Certifying the spin gap of 1H-azepine in the Pariser–Parr–Pople model

The molecule is C₆H₇N, with the SMILES C1=CC=CNC=C1. Its seven heavy atoms, numbered in that order, have one π orbital each, and the seven bonds are 1–2–…–7 and 1–7. The Hamiltonian is H = −t Σ hᵢⱼ + Σ εᵢnᵢ + U Σ nᵢ↑nᵢ↓ + Σ Vᵢⱼ(nᵢ − zᵢ)(nⱼ − zⱼ), where hᵢⱼ = Σσ (c†ᵢσ cⱼσ + h.c.) hops along a bond. Here t = 2.4 eV and U = 11.13 eV. The site energy εᵢ is −10 eV on nitrogen 5, and 0 elsewhere. The core charge zᵢ is 2 on atom 5, and 1 elsewhere. The geometry is idealized as flat, with bonds of 1.4 Å and regular rings. The last sum has each pair of atoms once. At r Å apart, Vᵢⱼ is the Mataga–Nishimoto form U/(1 + Ur/14.4) rounded to 0.01 eV, which at the shortest distances gives 5.35 eV at 1.40 Å, 3.77 eV at 2.523 Å and 3.24 eV at 3.15 Å.

For eight π electrons in this finite lattice model, E(S) is the lowest energy with total spin S. Which spin lies lowest, and by how much?

Bounds are rounded outwards (lower ones down, upper ones up). Gaps and percentages come from the rounded numbers.

The Hückel levels are −11.0929, −4.1771, −2.9928, −0.4652, 1.0681, 3.3351 and 4.3247 eV, so eight free electrons close a shell below a gap of 1.5333 eV. Atom by atom, the frontier orbitals are (0.40, 0.40, −0.32, −0.46, 0.23, −0.46, −0.32) at −0.4652 eV and (0.42, −0.42, −0.23, 0.52, 0, −0.52, 0.23) at 1.0681 eV.

S | multiplets | free electrons | E(S) ≤ (numerical eigenvector)
0 | 490 | −37.46 | −20.307
1 | 588 | −35.92 | −19.684
2 | 140 | −29.59 | −15.653
3 | 7 | −21.09 | −10.844

The trial states suggest Δ = E(1) − E(0) ≈ 0.623 eV, but a positive lower bound on Δ needs a lower bound on E(1) above −20.307 eV. We minimize ⟨H⟩ over moments for which ⟨A†B⟩ is a positive semidefinite matrix, and verify the dual solution in interval arithmetic. The sector enters as ⟨A†Z⟩ = 0 for Z = Σnᵢ − 8 and the total Sᶻ − S and S⁺, which annihilate a multiplet's top state. Moments are averaged over the symmetry (1↔2, 3↔7, 4↔6). Rung 0 draws A and B from 1, cᵢσ, nᵢ, nᵢ↑nᵢ↓, cᵢ↑cᵢ↓ and the spins Sᵢ, and each later rung adds a family, all together with adjoints, spin-rotated images and i ↔ j.

rung | added | moments | seconds | E(0) ≥ | E(1) ≥ | Δ ≥ | Δ ≤
0 | – | 89 and 159 | 0.2 | −26.808 | −25.955 | −5.648 | 7.124
1 | nᵢ↓cᵢ↑ on the 7 atoms | 122 and 225 | 0.3 | −22.649 | −21.646 | −1.339 | 2.965
2 | c†c and cc on all 21 pairs (the D, Q and G conditions) | 452 and 1089 | 8.4 | −20.509 | −19.813 | 0.494 | 0.825
3 | Sᶻᵢcⱼ↑ + S⁻ᵢcⱼ↓ on the 7 bonds | 528 and 1241 | 9.7 | −20.495 | −19.813 | 0.494 | 0.811
4 | nᵢcⱼ↑ on the 7 bonds | 667 and 1526 | 13 | −20.464 | −19.812 | 0.495 | 0.780
5 | c†ⱼ↓cᵢ↑cᵢ↓ on the 7 bonds | 862 and 1916 | 15 | −20.439 | −19.805 | 0.502 | 0.755
6 | Sᶻᵢcₖ↑ + S⁻ᵢcₖ↓ on the 7 pairs i, k two bonds apart | 1099 and 2425 | 25 | −20.421 | −19.799 | 0.508 | 0.737

Rung 2 is the first to prove Δ > 0, and the last bracket is 37% as wide as the expected gap. For the other spins, rung 0 without the condition on S⁺ gives E(S) ≥ −19.381 eV for all S ≥ 2. So the ground state is a singlet, and these bounds put every other spin at least 0.508 eV higher. Here the sectors are small enough for verified Cholesky factorizations of H − E. With the numerical eigenvectors they give −20.3076 ≤ E(0) ≤ −20.3075 eV and −19.6842 ≤ E(1) ≤ −19.6841 eV, so 0.6233 ≤ Δ ≤ 0.6235 eV. The differences of each rung's two lower bounds, 1.003, 0.696, 0.682, 0.652, 0.634 and 0.622 eV from rung 1 on, are only estimates. At rung 5, a rotation-invariant mixture with only ⟨S²⟩ ≥ 2 has 862 moments and gives E(1) ≥ −20.080 eV, a loss of 0.275 eV. Keeping Sᶻ = 1 but dropping the condition on S⁺ gives −19.808 eV, a loss of 0.003 eV.

Some uncertified moments at rung 6, beside the symmetry-averaged trial states', are:

moment | S = 0, optimum | S = 0, trial | S = 1, optimum | S = 1, trial
⟨Sᶻ₁⟩ | 0.000 | 0.000 | 0.162 | 0.166
⟨Sᶻ₃⟩ | 0.000 | 0.000 | 0.061 | 0.051
⟨Sᶻ₄⟩ | 0.000 | 0.000 | 0.232 | 0.238
⟨Sᶻ₅⟩ | 0.000 | 0.000 | 0.090 | 0.090
⟨h₁₂⟩ | 1.330 | 1.388 | 0.892 | 0.870
⟨h₁₇⟩ | 0.805 | 0.749 | 1.200 | 1.221
⟨h₃₄⟩ | 1.390 | 1.446 | 1.062 | 1.072
⟨h₄₅⟩ | 0.655 | 0.626 | 0.785 | 0.775
electrons per orbital at −2.9928 | 1.870 | 1.865 | 1.876 | 1.883
electrons per orbital at −0.4652 | 1.536 | 1.610 | 1.073 | 1.069
electrons per orbital at 1.0681 | 0.476 | 0.402 | 0.978 | 0.978
electrons per orbital at 3.3351 | 0.157 | 0.155 | 0.153 | 0.143